Ising model on the rectangular lattice, with J₁, J₂, J₃, J₅ and h

The infinite rectangular lattice consists of the integer points (x, y), with metric R² = x² + 2y². Each site has a spin σ = ±1, and H = Σ J σᵢσⱼ − Σ h σᵢ, counting each pair once, with couplings labelled by symmetry class.

class | R² | example | pairs per site
1 | 1 | (0,0) to (1,0) | 1
2 | 2 | (0,0) to (0,1) | 1
3 | 3 | (0,0) to (1,1) | 2
5 | 6 | (0,0) to (2,1) | 2

Bound the ground-state energy per site, E₀, for (J₁, J₂, J₃, J₅, h) = (4, −2, 2, 1, 12), (4, 1, 1, 1, 16), (3, 2, 1, −1, 10), (20, 14, −16, −14, 7), (5, −4, 4, 5, 2), (4, 1, 1, 1, 3) and (3, −2, −3, −1, 3).

With spatial averages M = ⟨σ⟩ and C = ⟨σᵢσⱼ⟩, the energy per site is E = J₁C₁ + J₂C₂ + 2J₃C₃ + 2J₅C₅ − hM. An inequality that holds in every state of a small cluster can be averaged over all the cluster's symmetry images. That makes it a linear constraint on these moments in any configuration, periodic or not. Below, a, b, c, … are the values on a cluster's sites, in order, and brackets give the classes of their pairs. Each step adds a constraint that the last optimum violates, and minimizes E again. The steps were picked from a wider search, with the final certificate known.

For (4, −2, 2, 1, 12), E = −12M + 4C₁ − 2C₂ + 4C₃ + 2C₅. Term by term, E ≥ −24 at the moments (M, C₁, C₂, C₃, C₅) = (1, −1, 1, −1, −1).
On the pair a (0,0), b (1,1) [in class 3], L₁ = ⟨(1−a)(1−b)⟩ = 1 − 2M + C₃ ≥ 0. It was −2 at the last optimum; now linear programming gives E ≥ −16 at (1, −1, 1, 1, −1).
On (0,0), (2,1) [in class 5], L₂ = ⟨(1−a)(1−b)⟩ = 1 − 2M + C₅ ≥ 0. It was −2; now E ≥ −12 at (1, −1, 1, 1, 1).
On (0,0), (1,0) [in class 1], L₃ = ⟨(1−a)(1−b)⟩ = 1 − 2M + C₁ ≥ 0. It was −2, but (0, −1, 1, −1, −1) still reaches −12.
On the triangle a (0,0), b (1,0), c (2,1) [ab in class 1; bc in 3; ac in 5], ⟨(a+b+c)²⟩ = 3 + 2C₁ + 2C₃ + 2C₅ ≥ 1, as the sum is odd, so L₄ = 1 + C₁ + C₃ + C₅ ≥ 0. It was −2; now E ≥ −28/3 at (1/3, −1/3, 1, −1/3, −1/3).
The certificate is E + 28/3 = (8/3)L₁ + (2/3)L₂ + (8/3)L₃ + (4/3)L₄ + 2(1 − C₂), in which no term is negative. From above, a search of periodic cells suggests σ = −1 only where x ≡ 0 mod 3 (3-site cell). Per cell 2 of 3, 0 of 3, 4 of 6 and 4 of 6 pairs are antiparallel, which matches the optimum, so E₀ = −28/3.
Relative to the ordering energy (a uniformly random configuration’s energy minus this one’s), 28/3, the gap went 157%, 71%, 29%, 29%, 0, and dropping one constraint reopens it to 29% (L₁), 7.1% (L₂), 29% (L₃) or 29% (L₄). For general couplings the multipliers are (8J₃ + h − 2J₁ − 4J₅)/6 on L₁, (8J₅ + h − 2J₁ − 4J₃)/6 on L₂, (4J₁ − 4J₃ − 4J₅ + h)/6 on L₃, (2J₁ + 4J₃ + 4J₅ − h)/6 on L₄ and −J₂ on (1 − C₂). Varying h alone, the proof holds for 8 ≤ h ≤ 20. Below 8 the structure is beaten by σ = −1 only where x ≡ 0 mod 2 (2-site cell), with moments (0, −1, 1, −1, 1). Above 20 it is beaten by σ = +1 everywhere, with moments (1, 1, 1, 1, 1).

For (4, 1, 1, 1, 16), E = −16M + 4C₁ + C₂ + 2C₃ + 2C₅. With L₁ to L₄, E ≥ −9 at (1, 1, −1, 1, 1).
On (0,0), (0,1) [in class 2], L₅ = ⟨(1−a)(1−b)⟩ = 1 − 2M + C₂ ≥ 0. It was −2; now E ≥ −25/3 at (1/3, −1/3, −1/3, −1/3, −1/3).
On the rectangle a (0,0), b (1,0), c (0,1), d (1,1) [ab, cd in 1; ac, bd in 2; ad, bc in 3], ⟨(a+b+c+d−1)²⟩ = 5 − 8M + 4C₁ + 4C₂ + 4C₃ ≥ 1, so L₆ = 1 − 2M + C₁ + C₂ + C₃ ≥ 0. It was −2/3; now E ≥ −8 at (1/2, 0, 0, 0, 0).
The certificate is E + 8 = (3/2)L₁ + 2L₂ + (7/2)L₃ + (1/2)L₅ + (1/2)L₆. Take σ = −1 only where 2x + y ≡ 0 mod 4 (4-site cell). Per cell 2 of 4, 2 of 4, 4 of 8 and 4 of 8 pairs are antiparallel, which matches the optimum, so E₀ = −8.
Relative to the ordering energy, 8, the gap went 13%, 4.2%, 0, and dropping one constraint reopens it to 38% (L₁), 38% (L₂), 88% (L₃), 13% (L₅) or 4.2% (L₆). The simpler choice of σ = +1 everywhere has moments (1, 1, 1, 1, 1), so the certificate's nonzero term is L₆ = 2, and it lies (1/2)·2 = 1 above the lower bound.

For (3, 2, 1, −1, 10), E = −10M + 3C₁ + 2C₂ + 2C₃ − 2C₅. With L₁ to L₆, E ≥ −7 at (1/2, 0, 0, 0, 1).
The certificate is E + 7 = L₁ + 2L₃ + L₅ + L₆ + 2(1 − C₅). Take σ = −1 only where x + 2y ≡ 0 mod 4 (4-site cell). Per cell 2 of 4, 2 of 4, 4 of 8 and 0 of 8 pairs are antiparallel, which matches the optimum, so E₀ = −7.
Relative to the ordering energy, 7, dropping one constraint reopens the gap to 29% (L₁), 57% (L₃), 29% (L₅) or 29% (L₆). As C₁ = −(1/2)L₁ + (1/2)L₃ − (1/2)L₅ + (1/2)L₆, any configuration within ε of E₀ has −(1/2)ε ≤ C₁ ≤ (1/2)ε.

For (20, 14, −16, −14, 7), E = −7M + 20C₁ + 14C₂ − 32C₃ − 28C₅. With L₁ to L₆, E ≥ −94 at (0, −1, −1, 1, 1).
On the sites of L₄, (a+b−c)² ≥ 1 gives L₇ = 1 + C₁ − C₃ − C₅ ≥ 0. It was −2; now E ≥ −54 at (0, 1, −1, 1, 1).
On (0,0), (1,0), (0,1) [ab in 1; ac in 2; bc in 3], (a−b+c)² ≥ 1 gives L₈ = 1 − C₁ + C₂ − C₃ ≥ 0. It was −2; now E ≥ −42 at (0, 0, −1, 0, 1).
The certificate is E + 42 = (7/2)L₅ + 26L₇ + 6L₈ + (9/2)(1 + C₂) + 2(1 − C₅). Take σ = −1 only where x + 2y ≡ 0, 1 mod 4 (4-site cell). Per cell 2 of 4, 4 of 4, 4 of 8 and 0 of 8 pairs are antiparallel, which matches the optimum, so E₀ = −42.
Relative to the ordering energy, 42, the gap went 124%, 29%, 0, and dropping one constraint reopens it to 124% (L₇) or 29% (L₈). Dropping just L₅ costs nothing. For general couplings the multipliers are h/2 on L₅, (J₁ − 2J₃)/2 on L₇, (−J₁ − 2J₃)/2 on L₈, (J₁ + 2J₂ + 2J₃ − h)/2 on (1 + C₂) and (2J₃ − J₁ − 4J₅)/2 on (1 − C₅). Varying J₅ alone, the proof holds for J₅ ≤ −13. Above −13 the structure is beaten by σ = −1 only where x + y ≡ 0 mod 2 (2-site cell), with moments (0, −1, −1, 1, −1).

For (5, −4, 4, 5, 2), E = −2M + 5C₁ − 4C₂ + 8C₃ + 10C₅. With L₁ to L₈, E ≥ −17 at (0, 1, 1, −1, −1).
On the sites of L₈, (b+c−a)² ≥ 1 gives L₉ = 1 − C₁ − C₂ + C₃ ≥ 0. It was −2; now E ≥ −14 at (0, 0, 1, 0, −1).
The certificate is E + 14 = L₂ + (13/2)L₄ + (3/2)L₉ + (5/2)(1 − C₂) + (5/2)(1 + C₅). Take σ = −1 only where x ≡ 0, 1 mod 4 (4-site cell). Per cell 2 of 4, 0 of 4, 4 of 8 and 8 of 8 pairs are antiparallel, which matches the optimum, so E₀ = −14.
Relative to the ordering energy, 14, the gap went 21%, 0, and dropping one constraint reopens it to 7.1% (L₂), 93% (L₄) or 21% (L₉). The simpler choice of σ = −1 only where x ≡ 0 mod 3 (3-site cell) has moments (1/3, −1/3, 1, −1/3, −1/3), so the certificate's nonzero term is 1 + C₅ = 2/3, and it lies (5/2)·(2/3) = 5/3 above the lower bound.

For (4, 1, 1, 1, 3), E = −3M + 4C₁ + C₂ + 2C₃ + 2C₅. With L₁ to L₉, E ≥ −5 at (0, −1, −1, 1, −1).
The certificate is E + 5 = (1/2)L₂ + L₄ + L₆ + 2(1 + C₁) + (1/2)(1 + C₅). Take σ = −1 only where x + y ≡ 0 mod 2 (2-site cell). Per cell 2 of 2, 2 of 2, 0 of 4 and 4 of 4 pairs are antiparallel, which matches the optimum, so E₀ = −5.
Relative to the ordering energy, 5, dropping one constraint reopens the gap to 40% (L₄). Dropping just L₂ or L₆ costs nothing. As C₂ = −1 − L₂ − L₄ + L₆ + 2(1 + C₅), and C₂ ≥ −1 always, any configuration within ε of E₀ has −1 ≤ C₂ ≤ −1 + 4ε.

For (3, −2, −3, −1, 3), E = −3M + 3C₁ − 2C₂ − 6C₃ − 2C₅. With L₁ to L₉, E ≥ −10 at (1, 1, 1, 1, 1).
The certificate is E + 10 = (3/2)L₃ + (3/2)L₇ + 2(1 − C₂) + (9/2)(1 − C₃) + (1/2)(1 − C₅). Take σ = +1 everywhere. Per cell 0 of 1, 0 of 1, 0 of 2 and 0 of 2 pairs are antiparallel, which matches the optimum, so E₀ = −10.
Relative to the ordering energy, 10, dropping one constraint reopens the gap to 30% (L₇). Dropping just L₃ costs nothing. For general couplings the multipliers are h/2 on L₃, (2J₁ − h)/2 on L₇, −J₂ on (1 − C₂), (h − 2J₁ − 4J₃)/2 on (1 − C₃) and (h − 2J₁ − 4J₅)/2 on (1 − C₅). Varying h alone, the proof holds for 2 ≤ h ≤ 6.

The searches whose results were kept took 0.5 s.